Two-electron density-matrix bounds for MgH₂⁻ with Mg–H1 at 3.6 Å, (5e, 6o)

The model geometry is C2v, with these bond lengths in Å: each Mg–H 1.81. Angle: H1–Mg–H2 119°. From there Mg–H1 is set to 3.6 Å, the pieces moving rigidly. H is the Coulomb Hamiltonian of 5 electrons in the 6 natural orbitals of a ²A′ CASSCF/def2-SVP solution, with 5 inner orbitals (4 a′, 1 a″) kept full. This finite model is defined by its integrals in double precision, and its lower bounds say nothing about the continuum.

Orbitals (Cs labels; main atomic weights; outer means beyond the valence shells):
1 (a′): σ(Mg–H2); H2 1s 69%, Mg 3s 25%
2 (a′): σ(Mg–H1); H1 1s 67%, Mg 3s 15%
3 (a′): σ*(Mg–H); Mg 3s 42%, Mg 3p 33%
4 (a′): σ*(Mg–H1); Mg 3p 60%, H1 1s 19%, non-valence 16%
5 (a′): σ*(Mg–H2); Mg 3p 62%, H2 1s 18%, non-valence 11%
6 (a″): outer

The determinant Φ with occupations |221000⟩ and unpaired spins up lies at −200.5652 hartree. E is H's lowest doublet eigenvalue, in millihartree (mEh) from there, and −E will be called the correlation energy. How closely does each positivity condition bound E, and what does it forbid?

Energy bounds are rounded outwards (lower ones down, upper ones up). The gaps and percentages that follow come from the printed numbers, and are rounded down where marked ≥.

⟨H⟩ is linear in the one- and two-electron density matrices (the moments), so its minimum under conditions that every state obeys is a lower bound, here certified in interval arithmetic. The minimizing moments are called the optimum. With annihilators a, occupations n = a†a and their total N, ⟨B†B⟩ ≥ 0 for any linear combination B of monomials aa (D), a†a† (Q) or a†a (G). For aaa (T1) or a†aa (T2), the three-electron terms cancel in ⟨B†B + BB†⟩ ≥ 0. With S_z = S = 1/2, the sum rules are ⟨X(N↑ − 3)⟩ = ⟨X(N↓ − 2)⟩ = ⟨XS₊⟩ = 0 for X = 1 or a†a. They fix 3 ↑↑, 6 ↑↓ and 1 ↓↓ electron pairs, and 3, 12 and 6 hole pairs. The 578 distinct moments fill blocks of these sizes.
operators | A′ | A″
D, Q, ΔS_z = 0 | 26 | 10
D, Q, ΔS_z = ±1 | 10 | 5
G, ΔS_z = 0 | 52 | 20
G, ΔS_z = ±1 | 26 | 10
T1, ΔS_z = ±1/2 | 55 | 35
T1, ΔS_z = ±3/2 | 10 | 10
T2, ΔS_z = ±1/2 | 195 | 111
T2, ΔS_z = ±3/2 | 55 | 35

H couples Φ by V = 93 mEh to a function with occupations |201200⟩ that lies Δ = 491 above it, so those two alone reach about Δ/2 − √(V² + Δ²/4) = −17. Full CI (115 ²A′ functions) gives a state Ψ with the leading weights |221000⟩ 0.913, |201200⟩ 0.037, |211100⟩ 0.014, |202100⟩ 0.013, |021020⟩ 0.0086, |210200⟩ 0.0042 and occupations 1.969, 1.878, 1.009, 0.114, 0.026, 0.005. Ψ proves E ≤ −53.3878 and is numerically exact, so a lower bound's gap to that is its own slack. Among cheaper upper bounds, CISD (52 functions) gives −51.58, CISDT (94 functions) gives −52.14 and CISDTQ (113 functions) gives −53.3877, with excitations counted by orbital occupations.

In the ladder, Pauli caps each spin orbital at one electron. An eigenvalue is the least value of a condition's mean square over B with coefficients of norm 1, and the last column has those below −10⁻⁵ of the next two conditions, at each optimum.
conditions | E ≥ | gap | gap over −E | seconds | eigenvalues
D | −1317 | 1263.6122 | 2367% | 0.2 | Q −1.5, G −3.8
D+Pauli | −913 | 859.6122 | 1610% | 0.2 | Q −1.0, G −2.4
DQ | −61.69 | 8.3022 | 16% | 0.2 | G −0.053, T1 −0.041
DG | −54.334 | 0.9462 | 1.8% | 0.3 | Q −0.013, T1 −0.014
DQG | −53.891 | 0.5032 | 0.94% | 0.3 | T1 −0.0019, T2 −0.0042
DQG+T1 | −53.5252 | 0.1374 | 0.26% | 0.5 | T2 −0.00065
DQG+T2 | −53.3898 | 0.0020 | 0.0037% | 2.6 | –
DQG+T1+T2 | −53.3896 | 0.0018 | 0.0034% | 2.9 | –

D alone lets orbital 1 [σ(Mg–H2)] hold 2.31 electrons, and Pauli closes 32% of the D gap.

The D+Pauli optimum violates Q, for example on orbital 1 [σ(Mg–H2)]. For B = a†₁↑a†₁↓, B†B = (1−n₁↑)(1−n₁↓) = 1 − n₁↑ − n₁↓ + n₁↑n₁↓ has the mean 0.014 in Ψ, but −0.830 in that optimum. In all, Q closes 99.0% of the D+Pauli gap. Imposing this inequality alone gives E ≥ −681, or 27% of the gain from Q.

The DQ optimum violates G, for example on orbital 1 [σ(Mg–H2)]. For B = a†₁↑a₁↓, B†B = (1−n₁↑)n₁↓ = n₁↓ − n₁↑n₁↓ has the mean 0.001 in Ψ, but −0.007 in that optimum. In all, G closes 94% of the DQ gap. Imposing this inequality alone gives E ≥ −61.04, or 8.3% of the gain from G.

The DG optimum violates Q, for example on orbitals 1 [σ(Mg–H2)], 2 [σ(Mg–H1)], 4 [σ*(Mg–H1)] and 5 [σ*(Mg–H2)]. Take B₁ = a†₅↑a†₅↓, B₂ = a†₁↑a†₁↓ and B₃ = a†₂↓a†₄↑.
rounded mean of | Ψ | DG
B₁†B₁ = (1−n₅↑)(1−n₅↓) = 1 − n₅↑ − n₅↓ + n₅↑n₅↓ | 0.9854 | 0.9848
B₂†B₂ = (1−n₁↑)(1−n₁↓) = 1 − n₁↑ − n₁↓ + n₁↑n₁↓ | 0.0140 | 0.0133
B₃†B₃ = (1−n₂↓)(1−n₄↑) = 1 − n₂↓ − n₄↑ + n₂↓n₄↑ | 0.0036 | 0.0076
B₁†B₂ = a₅↓a₅↑a†₁↑a†₁↓ = a†₁↑a†₁↓a₅↓a₅↑ | −0.0957 | −0.0959
B₁†B₃ = a₅↓a₅↑a†₂↓a†₄↑ = a†₂↓a†₄↑a₅↓a₅↑ | −0.0004 | −0.0022
B₂†B₃ = a₁↓a₁↑a†₂↓a†₄↑ = a†₂↓a†₄↑a₁↓a₁↑ | −0.0001 | 0.0085
For B = B₁ + 8B₂ − 6B₃, the last column gives ⟨B†B⟩ = 0.9848 + 64×0.0133 + 36×0.0076 − 16×0.0959 + 12×0.0022 − 96×0.0085 = −0.2144, against 0.4942 in Ψ. In all, Q closes 47% of the DG gap. Imposing this 3×3 block alone gains next to nothing. All of Q on these 4 orbitals gives E ≥ −54.311, or 5.2% of the gain from Q.

The DQG optimum violates T1, for example on orbitals 1 [σ(Mg–H2)], 2 [σ(Mg–H1)], 4 [σ*(Mg–H1)] and 5 [σ*(Mg–H2)]. Take B₁ = a₂↓a₂↑a₁↓, B₂ = a₄↑a₂↓a₁↓ and B₃ = a₅↑a₂↓a₁↓ (braces are anticommutators).
rounded mean of | Ψ | DQG
{B₁†, B₁} = n₁↓n₂↑n₂↓ + (1−n₁↓)(1−n₂↑)(1−n₂↓) = 1 − n₁↓ − n₂↑ − n₂↓ + n₁↓n₂↑ + n₁↓n₂↓ + n₂↑n₂↓ | 0.91474 | 0.91782
{B₂†, B₂} = n₁↓n₂↓n₄↑ + (1−n₁↓)(1−n₂↓)(1−n₄↑) | 0.00339 | 0.00318
{B₃†, B₃} = n₁↓n₂↓n₅↑ + (1−n₁↓)(1−n₂↓)(1−n₅↑) | 0.00036 | 0.00111
{B₁†, B₂} = −[n₁↓n₂↓ − (1−n₁↓)(1−n₂↓)]a†₂↑a₄↑ = (1 − n₁↓ − n₂↓)a†₂↑a₄↑ | 0.04640 | 0.04604
{B₁†, B₃} = −[n₁↓n₂↓ − (1−n₁↓)(1−n₂↓)]a†₂↑a₅↑ = (1 − n₁↓ − n₂↓)a†₂↑a₅↑ | −0.00086 | −0.00022
{B₂†, B₃} = [n₁↓n₂↓ − (1−n₁↓)(1−n₂↓)]a†₄↑a₅↑ = −(1 − n₁↓ − n₂↓)a†₄↑a₅↑ | 0.00014 | 0.00143
For B = B₁ − 15B₂ + 14B₃, the last column gives ⟨B†B + BB†⟩ = 0.91782 + 225×0.00318 + 196×0.00111 − 30×0.04604 − 28×0.00022 − 420×0.00143 = −0.13708, against 0.27317 in Ψ. In all, T1 closes 73% of the DQG gap. Imposing this 3×3 block alone gains next to nothing. All of T1 on these 4 orbitals gives E ≥ −53.887, or 1.1% of the gain from T1.

The DQG optimum violates T2, for example on orbitals 3 [σ*(Mg–H)], 4 [σ*(Mg–H1)] and 5 [σ*(Mg–H2)]. Take B₁ = a†₅↑a₄↓a₃↓ and B₂ = a†₅↑a₅↓a₄↓.
rounded mean of | Ψ | DQG
{B₁†, B₁} = n₃↓n₄↓(1−n₅↑) + (1−n₃↓)(1−n₄↓)n₅↑ = n₅↑ + n₃↓n₄↓ − n₃↓n₅↑ − n₄↓n₅↑ | 0.0104 | 0.0093
{B₂†, B₂} = n₄↓(1−n₅↑)n₅↓ + (1−n₄↓)n₅↑(1−n₅↓) | 0.0027 | 0.0018
{B₁†, B₂} = −[n₄↓(1−n₅↑) − (1−n₄↓)n₅↑]a†₃↓a₅↓ = −(n₄↓ − n₅↑)a†₃↓a₅↓ | 0.0049 | 0.0046
In the last column the cross term's size exceeds the Cauchy–Schwarz limit √(0.0093×0.0018) = 0.0041. For B = B₁ − 2B₂, ⟨B†B + BB†⟩ = 0.0093 + 4×0.0018 − 4×0.0046 = −0.0019, against 0.0016 in Ψ. In all, T2 closes 99.6% of the DQG gap. Imposing this 2×2 block alone gains next to nothing. All of T2 on these 3 orbitals gives E ≥ −53.881, or 2.0% of the gain from T2.

The DQG+T1 optimum violates T2, for example on orbitals 2 [σ(Mg–H1)] and 6 [outer]. For B = a†₆↑a₆↓a₂↓, {B†, B} = n₂↓(1−n₆↑)n₆↓ + (1−n₂↓)n₆↑(1−n₆↓) = n₆↑ − n₂↓n₆↑ + n₂↓n₆↓ − n₆↑n₆↓ has the rounded mean 0.00000 in Ψ, but −0.00017 in that optimum. In all, T2 closes 99% of the DQG+T1 gap. Imposing this inequality alone gives E ≥ −53.5247, or 0.4% of the gain from T2. All of T2 on these 2 orbitals gives E ≥ −53.5245, or 0.5% of that gain.

The optima's moments, here and above, are uncertified. In this selection, n with no arrow counts both spins, and S is an orbital's spin.
rounded mean of | Ψ | DQG+T1+T2 | DQG+T1 | DQG | DQ
n₁ | 1.969 | 1.969 | 1.969 | 1.968 | 1.966
n₂ | 1.878 | 1.878 | 1.877 | 1.876 | 1.876
n₃ | 1.009 | 1.009 | 1.009 | 1.009 | 1.011
n₄ | 0.114 | 0.114 | 0.114 | 0.115 | 0.112
n₅ | 0.026 | 0.026 | 0.026 | 0.026 | 0.028
n₆ | 0.005 | 0.005 | 0.005 | 0.005 | 0.008
a†₄↑a†₄↓a₂↓a₂↑ | −0.187 | −0.187 | −0.187 | −0.186 | −0.190
a†₅↑a†₅↓a₁↓a₁↑ | −0.096 | −0.096 | −0.096 | −0.096 | −0.119
a†₆↑a†₆↓a₁↓a₁↑ | −0.047 | −0.047 | −0.047 | −0.049 | −0.077
S₂·S₃ | −0.007 | −0.007 | −0.007 | −0.007 | −0.017
S₃·S₄ | −0.007 | −0.007 | −0.007 | −0.007 | −0.015

So −53.3896 ≤ E ≤ −53.3878. CISD provably holds at least 51.58/53.891 ≥ 95.7% of the correlation energy by DQG, and 51.58/53.3896 ≥ 96.6% by DQG+T1+T2.